H₅⁴⁺ as an irregular planar cluster, lowest π state: a lower bound from the local energy of a combination of Slater functions

An electron moves around these fixed nuclei, with positions (x, y, z) in bohr:
  1: charge 1 at (−2.1, 1.7, 0)
  2: charge 1 at (−3.3, −2.1, 0)
  3: charge 1 at (1, 3.4, 0)
  4: charge 1 at (0.4, −1.4, 0)
  5: charge 1 at (4, −1.6, 0)
E is the lowest level that is odd in z. In atomic units, without the constant repulsion between the nuclei, H = −∇²/2 + V, where V is the sum over the nuclei of −(charge)/(distance from the nucleus). The lowest such state is χ = z times a positive function, as it has no nodes beyond those that its symmetry forces. Since ∇²χ = 0, ∇²(χf) = χΔf, where Δf = ∇²f + 2∇χ·∇f/χ.
A variational calculation with many Gaussians gives E ≈ −1.0034 (computed). The task is to prove a lower bound without a basis set.

Terms that are alike share a coefficient, and are written as sums:
  Σ is over all the nuclei
  Σ_B is over nucleus 2
  Σ_K is over the pair (1, 3), 3.5 apart
  Σ_N is over the pair (1, 2), 4.0 apart
  Σ_O is over the pair (1, 4), 4.0 apart
  Σ_P is over the pair (3, 4), 4.8 apart
Inside a sum, a is the electron's distance from the first nucleus and b from the second. So |∇a| = 1 and Δa = 4/a, and c = ∇a·∇b is the cosine of the angle between the directions to the two nuclei. Also r² = x² + y² + z².

For a positive function P, which may have cusps but no kink across a surface, the local energy of φ = χP is
  W = Hφ/φ = V − ΔP/(2P).
For any state ψ of this symmetry, integration by parts gives ⟨ψ|H − W|ψ⟩ = ∫|∇ψ − ψ∇φ/φ|²/2 ≥ 0, so E ≥ inf W (Barta's inequality). If P is a linear combination of fixed functions, W ≥ a given bound is one linear constraint on the coefficients for each point, so the best bound comes from linear programs, and needs no integrals. Only a few constraints are active. Adding a multiple of f to P changes W at the rate ((V − W)f − Δf/2)/P. The sum of these rates, weighted by the active constraints' Lagrange multipliers, is the rate at which the best bound starts to change, so it gives the coefficient's sign. The exception is an f that outgrows P far away, as a negative coefficient would then make P negative. Limits are for ε → 0⁺. Where W diverges, the constraint is that its leading coefficient is not negative, and the rates are those of that coefficient. The rates use the printed coefficients. Multipliers and optimized values are only computed. The multipliers add up to 1, apart from those where W diverges, and negligible ones are left out. “Proved” means that P > 0 and W ≥ the bound were verified for all configurations by interval arithmetic on boxes, with 1/r as a coordinate far away, and with each pole bounded through its coefficient. Proved bounds are rounded down, and the gaps and their percentages come from the bounds and E as printed.

Far away, W tends to −k²/2 if P falls off as exp(−kr), so the bound can only approach E if k ≤ √(−2E) ≈ 1.42. Start with equal orbitals on all the nuclei, P = Σ(exp(−1.2a)). At a nucleus, W has a pole with coefficient 2.4/P minus the charge. For one nucleus of each kind:
  nucleus 1: P ≈ 1.031, coefficient 1.328
  nucleus 2: P ≈ 1.020, coefficient 1.353
  nucleus 3: P ≈ 1.019, coefficient 1.355
  nucleus 4: P ≈ 1.036, coefficient 1.317
  nucleus 5: P ≈ 1.015, coefficient 1.365
No pole is negative, and E ≥ −1.42 is proved, which leaves a gap of 0.42 to the computed E. W is lowest at (0.2, 0.9, 0), 2.3 from nucleus 4, which is constraint (1).

Each new term comes from a scan of simple ones, with exponents and constants sized from the variational calculation. Every candidate in turn is added, with all the coefficients roughly optimized, and is set aside if that fails or makes them very large. One of the rest is picked by how close its bound comes to the computed E, with a penalty for a long formula. The other candidates shown are sampled afterwards, favouring those that gain, but leaving out any that beat it or nearly tie. Pairs of the candidates shown are tried too, though some may be skipped. A pair is kept only if it looks clearly better than those tried that include the term picked and have no tiny coefficient. These tries are reported only when they are adopted.

Round 1. About 210 candidates are tried for a term βf, including these:
  f = Σ_K(exp(−0.6a − 0.6b)/(a + b)), Δf = Σ_K((−2.4/(a(a + b)) − 2.4/(b(a + b)) + 0.72(1 + c)/(a + b) − 4/(a(a + b)²) − 4/(b(a + b)²) + 2.4(1 + c)/(a + b)² + 4(1 + c)/(a + b)³) exp(−0.6a − 0.6b)).
  f = exp(−1.2√(5 + r²)), Δf = (1.44r²/(5 + r²) + 1.2r²/((5 + r²)√(5 + r²)) − 6/√(5 + r²)) exp(−1.2√(5 + r²)).
  f = Σ_P((b² − a²) exp(−2b)), Δf = Σ_P((8a²/b − 16b − 4a² + 8ac + 4b²) exp(−2b)).
  f = Σ_P((b² − a²) exp(−4b)), Δf = Σ_P((16a²/b − 32b − 16a² + 16ac + 16b²) exp(−4b)).
With all the coefficients optimized again:
  f | rate at (1) | best β | bound
  Σ_K(exp(−0.6a − 0.6b)/(a + b)) | 0.018 | 1.6 | −1.39
  exp(−1.2√(5 + r²)) | 0.28 | 8.3 | −1.26
  Σ_P((b² − a²) exp(−2b)) | 1.2 | 0.019 | −1.40
  Σ_P((b² − a²) exp(−4b)) | 0.026 | no gain (meaning under about 1% of what is left to gain)
Keep exp(−1.2√(5 + r²)), so that P = Σ(exp(−1.2a)) + β exp(−1.2√(5 + r²)).
With β = 8, E ≥ −1.27 is proved, which leaves a gap of 0.27.
At the optimum, the active constraint is:
  (1) (−2.43, −0.35, 0), 2.0 from nucleus 2: multiplier 1

Round 2. About 200 candidates are tried for a term γf, including these:
  f = Σ_O((a² − b²) exp(−4a)), Δf = Σ_O((−32a + 16b²/a + 16a² − 16b² + 16bc) exp(−4a)).
  f = Σ_O((a² − b²) exp(−2a)), Δf = Σ_O((−16a + 8b²/a + 4a² − 4b² + 8bc) exp(−2a)).
  f = Σ_O(ab exp(−a − b)), Δf = Σ_O((4a/b + 4b/a − 6a − 6b + 2c + 2ab − 2ac − 2bc + 2abc) exp(−a − b)).
  f = Σ_O((a + b)² exp(−0.6a − 0.6b)), Δf = Σ_O((8(a + b)/a − 2.4(a + b)²/a + 8(a + b)/b − 2.4(a + b)²/b + 4(1 + c) − 4.8(1 + c)(a + b) + 0.72(1 + c)(a + b)²) exp(−0.6a − 0.6b)). It outgrows P far away, so γ ≥ 0.
  f = Σ_K((a + b)² exp(−0.6a − 0.6b)), Δf = Σ_K((8(a + b)/a − 2.4(a + b)²/a + 8(a + b)/b − 2.4(a + b)²/b + 4(1 + c) − 4.8(1 + c)(a + b) + 0.72(1 + c)(a + b)²) exp(−0.6a − 0.6b)). It outgrows P far away, so γ ≥ 0.
  f = z² exp(−2√(5 + r²)), Δf = (6 + 4r²z²/(5 + r²) + 2r²z²/((5 + r²)√(5 + r²)) − 18z²/√(5 + r²)) exp(−2√(5 + r²)).
  f = Σ_B(exp(−1.2a)/(10 + a)), Δf = Σ_B((−4.8/(a(10 + a)) + 1.44/(10 + a) − 4/(a(10 + a)²) + 2.4/(10 + a)² + 2/(10 + a)³) exp(−1.2a)).
With all the coefficients optimized again:
  f | rate at (1) | best γ | bound
  Σ_O((a² − b²) exp(−4a)) | 0.030 | no gain
  Σ_O((a² − b²) exp(−2a)) | 0.57 | 0.027 | −1.247
  Σ_O(ab exp(−a − b)) | 0.044 | 2.0 | −1.190
  Σ_O((a + b)² exp(−0.6a − 0.6b)) | −0.16 | no gain
  Σ_K((a + b)² exp(−0.6a − 0.6b)) | −0.19 | no gain
  z² exp(−2√(5 + r²)) | −0.011 | −9.5 | −1.196
  Σ_B(exp(−1.2a)/(10 + a)) | 0.0017 | 4.9 | −1.258
Keep Σ_O(ab exp(−a − b)), so that P = Σ(exp(−1.2a)) + β exp(−1.2√(5 + r²)) + γ Σ_O(ab exp(−a − b)).
With γ = 2 and β = 6, E ≥ −1.193 is proved, which leaves a gap of 0.19.
At the optimum, the active constraints are:
  (1) (−0.4, 2.4, 0), 1.7 from nucleus 3: multiplier 0.51
  (2) (2.9, 1, 0), 2.8 from nucleus 5: multiplier 0.47
  (3) (−2.6, −0.4, 0), 1.8 from nucleus 2: multiplier 0.02

Round 3. So far k = 1.2. Try other values in P = Σ(exp(−ka)) + β exp(−k√(5 + r²)) + γ Σ_O(ab exp(−a − b)), optimizing the coefficients for each:
  k = 1: −1.183
  k = 1.1: −1.180
  k = 1.2: −1.190
  k = 1.3: −1.218
  k = 1.4: −1.268
Keep k = 1.1, so that P = Σ(exp(−1.1a)) + β exp(−1.1√(5 + r²)) + γ Σ_O(ab exp(−a − b)).
With γ = 4 and β = 4, E ≥ −1.184 is proved, which leaves a gap of 0.18.
At the optimum, the active constraints are:
  (1) (−0.35, 2.35, 0), 1.7 from nucleus 3: multiplier 0.61
  (2) (2.7, 0.8, 0), 2.7 from nucleus 5: multiplier 0.39

Round 4. About 200 candidates are tried for a term δf, including these:
  f = Σ_P(exp(−0.22a − 0.88b)), Δf = Σ_P((−0.88/a − 3.52/b + 0.0484(17 + 8c)) exp(−0.22a − 0.88b)).
  f = Σ_O((a² − b²) exp(−2a)).
  f = z² exp(−2√(5 + r²)).
  f = Σ_N(exp(−0.55a − 0.55b)), Δf = Σ_N((−2.2/a − 2.2/b + 0.605(1 + c)) exp(−0.55a − 0.55b)).
With all the coefficients optimized again:
  f | rates at (1), (2) | weighted sum | best δ | bound
  Σ_P(exp(−0.22a − 0.88b)) | −0.0079, 0.021 | 0.0034 | 2.9 | −1.172
  Σ_O((a² − b²) exp(−2a)) | 0.46, −0.0017 | 0.28 | 0.014 | −1.176
  z² exp(−2√(5 + r²)) | −0.0087, −0.011 | −0.0096 | −4.9 | −1.141
  Σ_N(exp(−0.55a − 0.55b)) | −0.012, −0.0027 | −0.0084 | no gain
Keep z² exp(−2√(5 + r²)), so that P = Σ(exp(−1.1a)) + β exp(−1.1√(5 + r²)) + γ Σ_O(ab exp(−a − b)) + δz² exp(−2√(5 + r²)).
With δ = −5, γ = 5 and β = 4, E ≥ −1.144 is proved, which leaves a gap of 0.14.

So far, P = Σ(exp(−1.1a)) + 4 exp(−1.1√(5 + r²)) + 5 Σ_O(ab exp(−a − b)) − 5z² exp(−2√(5 + r²))
gives E ≥ −1.144. The gap is 14% of the binding energy, −E.

The search went further. Those steps are left out, as each gained little or was not proved, but they did lead to a better bound. The best one proved is E ≥ −1.116, which leaves a gap of 0.11, and comes from
  P = Σ(exp(−1.1a)) + 3.3 exp(−1.1√(5 + r²)) + 4 Σ_O(ab exp(−a − b)) − 4z² exp(−2√(5 + r²)) − 20 exp(−2√(5 + r²)) + 2 Σ_P(ab exp(−a − b)).